Proving the ground-state spin of a seven-site cluster with 12 bonds as the repulsion varies

The seven sites have one orbital each, and the 12 bonds are 1–2–…–7, 1–5, 1–7, 2–5, 2–7, 3–6 and 4–7. The Hamiltonian is H = −t Σ hᵢⱼ + U Σ nᵢ↑nᵢ↓ + V Σ (nᵢ − 1)(nⱼ − 1), where hᵢⱼ = Σσ (c†ᵢσ cⱼσ + h.c.) hops along a bond. Here t = 1 and V = 3 on the bonds, so energies are in units of t.

E(S) is the finite model's lowest energy with four electrons and total spin S. Which spin is lowest at each point of 1.5 ≤ U ≤ 24?

Lower bounds are rounded down, intervals where the spin is proved are rounded inwards, and those that contain a crossing outwards. Percentages come from the printed intervals.

The one-electron levels are −3.487, −0.870, 0 (three times), 1.288 and 3.070, so four free electrons close a shell below a gap of 0.870. Values on a grid prove nothing in between, but each E is a minimum of functions linear in U, and so is concave. It therefore lies above the chord through any two lower bounds, between their points, and below the straight line ⟨H(U)⟩ of any one trial state, whose slope is that state's number of doubly occupied sites. The lower bounds below come from verified Cholesky factorizations (the numbers of multiplets are 196 for S = 0 and 210 for S = 1; 0.6 s in all), and the lines from the lowest state at each point, rounded upwards.

U | E(0) ≥ | line above E(0) | E(1) ≥ | line above E(1) | other spins ≥
1.5 | −10.8475 | −13.4534 + 1.7374U | −9.6696 | −10.9421 + 0.8484U | −2.1759
4 | −7.5654 | −10.6604 + 0.7738U | −7.6594 | −10.6601 + 0.7502U | −2.1759
6 | −6.1404 | −9.9893 + 0.6415U | −6.2779 | −10.0198 + 0.6237U | −2.1759
8 | −5.0340 | −8.7131 + 0.4599U | −5.1892 | −8.8857 + 0.4621U | −2.1759
12 | −3.8458 | −5.9204 + 0.1729U | −3.9264 | −6.2983 + 0.1977U | −2.1759
14 | −3.5696 | −5.1052 + 0.1097U | −3.6051 | −5.4172 + 0.1295U | −2.1759
16 | −3.3885 | −4.5815 + 0.0746U | −3.3904 | −4.809 + 0.0887U | −2.1759
17 | −3.3201 | −4.3896 + 0.063U | −3.3090 | −4.5789 + 0.0748U | −2.1759
20 | −3.1683 | −3.9817 + 0.0407U | −3.1299 | −4.0816 + 0.0476U | −2.1759
24 | −3.0391 | −3.6556 + 0.0257U | −2.9805 | −3.683 + 0.0293U | −2.1759

The lines above E(0) from U = 20 and 24 meet at U ≈ 21.740, at a height of −3.0969. The nearest rival chord, under E(1), is at −3.0649 there and clears both ends too, so S = 0 on that whole interval. Between U = 1.5 and 4, the chord under E(1) minus the line −13.4534 + 1.7374U above E(0) goes from 1.1777 to −1.1556, which gives S = 0 from 1.5 up to 2.76. Between U = 8 and 12, the chord under E(0) minus the line −8.8857 + 0.4621U above E(1) goes from 0.1549 to −0.5053, which gives S = 1 from 8 up to 8.93. The points were chosen one at a time, each near the middle of a long stretch that was still open. Using every interval's chords and the lines from its two ends, they decide this much:

point added | proved | share of the range left open
1.5 and 24 | S = 0 on (1.5, 2.31) and (23.79, 24) | 95%
12 | S = 0 on (1.5, 2.48) and (22.91, 24); S = 1 on (11.83, 12.61) | 87%
16 | S = 0 on (1.5, 2.48) and (21.72, 24); S = 1 on (11.83, 12.96) and (15.95, 16.02) | 80%
8 | S = 0 on (1.5, 2.62) and (21.72, 24); S = 1 on (7.65, 8.93), (11.2, 12.96) and (15.95, 16.02) | 71%
20 | S = 0 on (1.5, 2.62) and (18.46, 24); S = 1 on (7.65, 8.93), (11.2, 12.96) and (15.95, 16.03) | 57%
4 | S = 0 on (1.5, 2.76) and (18.46, 24); S = 1 on (3.84, 4.8), (7.1, 8.93), (11.2, 12.96) and (15.95, 16.03) | 49%
14 | S = 0 on (1.5, 2.76) and (18.46, 24); S = 1 on (3.84, 4.8), (7.1, 8.93), (11.2, 14.88) and (15.3, 16.03) | 38%
17 | S = 0 on (1.5, 2.76) and (16.37, 24); S = 1 on (3.84, 4.8), (7.1, 8.93), (11.2, 14.88) and (15.3, 16.06) | 28%
6 | S = 0 on (1.5, 2.76) and (16.37, 24); S = 1 on (3.84, 8.93), (11.2, 14.88) and (15.3, 16.06) | 18%

The singlet and the triplet cross somewhere in 2.76 ≤ U ≤ 3.84. At U = 4 their lines' slopes are 0.7738 and 0.7502, so raising U favours the triplet. The triplet and the singlet cross somewhere in 16.06 ≤ U ≤ 16.37. At U = 16 their lines' slopes are 0.0887 and 0.0746, so raising U favours the singlet.